Five protons in the 0h11/2 shell with J = 0 and J = 2 pairing: bounds on the lowest I = 3/2 level

Five protons occupy one j = 11/2 orbit, a finite basis of 12 states, as in the simplest model of ¹⁵¹Tm on a ¹⁴⁶Gd core. In MeV,
H = −n₀ − 0.25 n₂,
where n_J counts the pairs of angular momentum J = 0, 2, …, 10. Bound E, the lowest of the two levels with total spin I = 3/2.

Bounds are rounded outwards (lower ones down, upper ones up), and the certificate's collected terms down. Gaps and percentages come from the printed numbers.

⟨H⟩ depends only on the mean n_J ≥ 0, so minimizing it under any conditions that every state obeys bounds E from below. There are 5·4/2 = 10 pairs, so E ≥ 10·(−1) = −10. Written as a sum over pairs, I² fixes X = 6 n₂ + 20 n₄ + 42 n₆ + 72 n₈ + 110 n₁₀ at I(I + 1) + 5·3·j(j + 1) = 15/4 + 2145/4 = 540. These sum rules give −5.10, at n₀ = 56/11 and n₁₀ = 54/11.

The square of the rank-k multipole operator (k = 2, …, 11) can't be negative. Recoupled into pairs, it is G_k = 5 + 2 Σ R_k(J) n_J ≥ 0, with R_k(J) = −12{11/2 11/2 J; 11/2 11/2 k} (a 6j symbol). With v particles unpaired (the seniority), the quasi-spin Casimir gives n₀ = (5 − v)(9 − v)/24. The levels divide into 1 with v = 3 and 1 with v = 5, so n₀ ≤ 1/2.

Of these 11 inequalities the minimum violates six. Each step imposes the violated one that raises the bound most. Only the closest runners-up are named, and bounds come from the unrounded minima.
1. Imposing n₀ ≤ 1/2 gives E ≥ −1.72, at n₀ = 1/2, n₂ ≈ 4.86 and n₁₀ ≈ 4.64. In its place, G₁₁ (which was −5.2) would give −2.49, G₃ (which was −9.4) would give −2.75 and G₅ (which was −8.4) would give −3.10.
2. G₃ = 5 − (6006 n₀ + 3198 n₂ − 1058 n₄ − 2730 n₆ + 294 n₈ + 2574 n₁₀)/3003 is −5.15 there. Imposing G₃ ≥ 0 gives E ≥ −1.28, at n₀ = 1/2, n₂ ≈ 3.085, n₆ ≈ 2.709 and n₁₀ ≈ 3.707. In its place, G₁₁ (which was −1.9) would give −1.33.
3. G₅ = 5 − (14586 n₀ − 102 n₂ − 5695 n₄ + 4953 n₆ − 2445 n₈ + 4851 n₁₀)/7293 is −0.262 there. Imposing G₅ ≥ 0 gives E ≥ −1.27, at n₀ = 1/2, n₂ ≈ 3.06, n₆ ≈ 2.59, n₈ ≈ 0.275 and n₁₀ ≈ 3.57.
Now all 11 hold. For a certificate, subtract the conditions with rounded multipliers, collect terms, and give all 10 pairs the lowest coefficient:
H ≥ H − 0.61 (1/2 − n₀) − 0.0909 G₃ − 0.0205 G₅ − 0.00236 (X − 540)
≥ 0.4124 − 0.1672 n₀ − 0.1677 n₂ − 0.0953 n₄ − 0.1679 n₆ − 0.1679 n₈ − 0.1681 n₁₀
≥ 0.4124 − 10·0.1681 ≥ −1.27.
Leaving out one group at a time, the linear program falls to −2.10 without seniority and to −1.72 without the odd-rank G_k, and can spare the even-rank G_k.

Trial states in this sector bound E from above. One of greatest G₂, with n_J ≈ 0.08, 1.35, 2.13, 2.43, 1.44, 2.58, gives E ≤ −0.41. The best I = 3/2 vector in 48 determinants (20 ms), with n_J ≈ 0.48, 0.70, 1.02, 3.68, 2.42, 1.70, gives E ≤ −0.65. (The state of seniority 3 does as well, to two decimals.) The best vector's excess of 0.62 MeV over −1.27 comes from the certificate's terms (multiplier times value in the unrounded state), led by 0.0909·5.29 for G₃ (78%), 0.0728·1.02 for n₄ (12%) and 0.0205·2.02 for G₅ (7%).

For O of the form a†a†a† (T1) or a†a†a (T2), the three-body terms of O†O + OO† ≥ 0 cancel, which leaves 28 matrix conditions on the n_J, of size ≤ 6. Step 3 violates 17, above all T2 at rank 5/2. That one implies −97 n₀ − 52 n₂ + 212 n₄ + 9 n₆ + 66 n₈ − 48 n₁₀ ≥ 0, where step 3 has −338, and this cut alone gives −1.20. With all 28, a minimum (uncertified) has n_J ≈ 0.50, 2.25, 0.85, 1.85, 1.79, 2.75.
conditions | E ≥ | gap | time
sum rules | −5.10 | 445% | <1 ms
linear program | −1.27 | 62% | <1 ms
+ T1 | −1.19 | 54% | 10 ms
+ T2 | −1.07 | 42% | 30 ms
Gaps to the upper bound are shares of the 1 MeV spread of the pair energies. So −1.07 ≤ E ≤ −0.65 MeV, with the lower bound from the T2 row, whose own certificate isn't printed.

Nearby spins have these numbers of levels, two lower bounds and upper bound.
I | levels | linear program | + T1, T2 | E ≤
1/2 | 1 | −0.93 | −0.69 | −0.32
3/2 | 2 | −1.27 | −1.07 | −0.65
5/2 | 3 | −1.26 | −1.06 | −0.71
7/2 | 4 | −1.24 | −1.05 | −0.78
9/2 | 4 | −1.22 | −1.03 | −0.98
11/2 | 5 | −1.70 | −1.61 | −1.50
13/2 | 4 | −1.16 | −0.99 | −0.82
15/2 | 5 | −1.13 | −0.96 | −0.82
The ground state lies at or below −1.50. Run on all 17 possible spins, listed or not, the linear program proves that it has I = 11/2, the least bound among the rest being −1.27 at I = 3/2.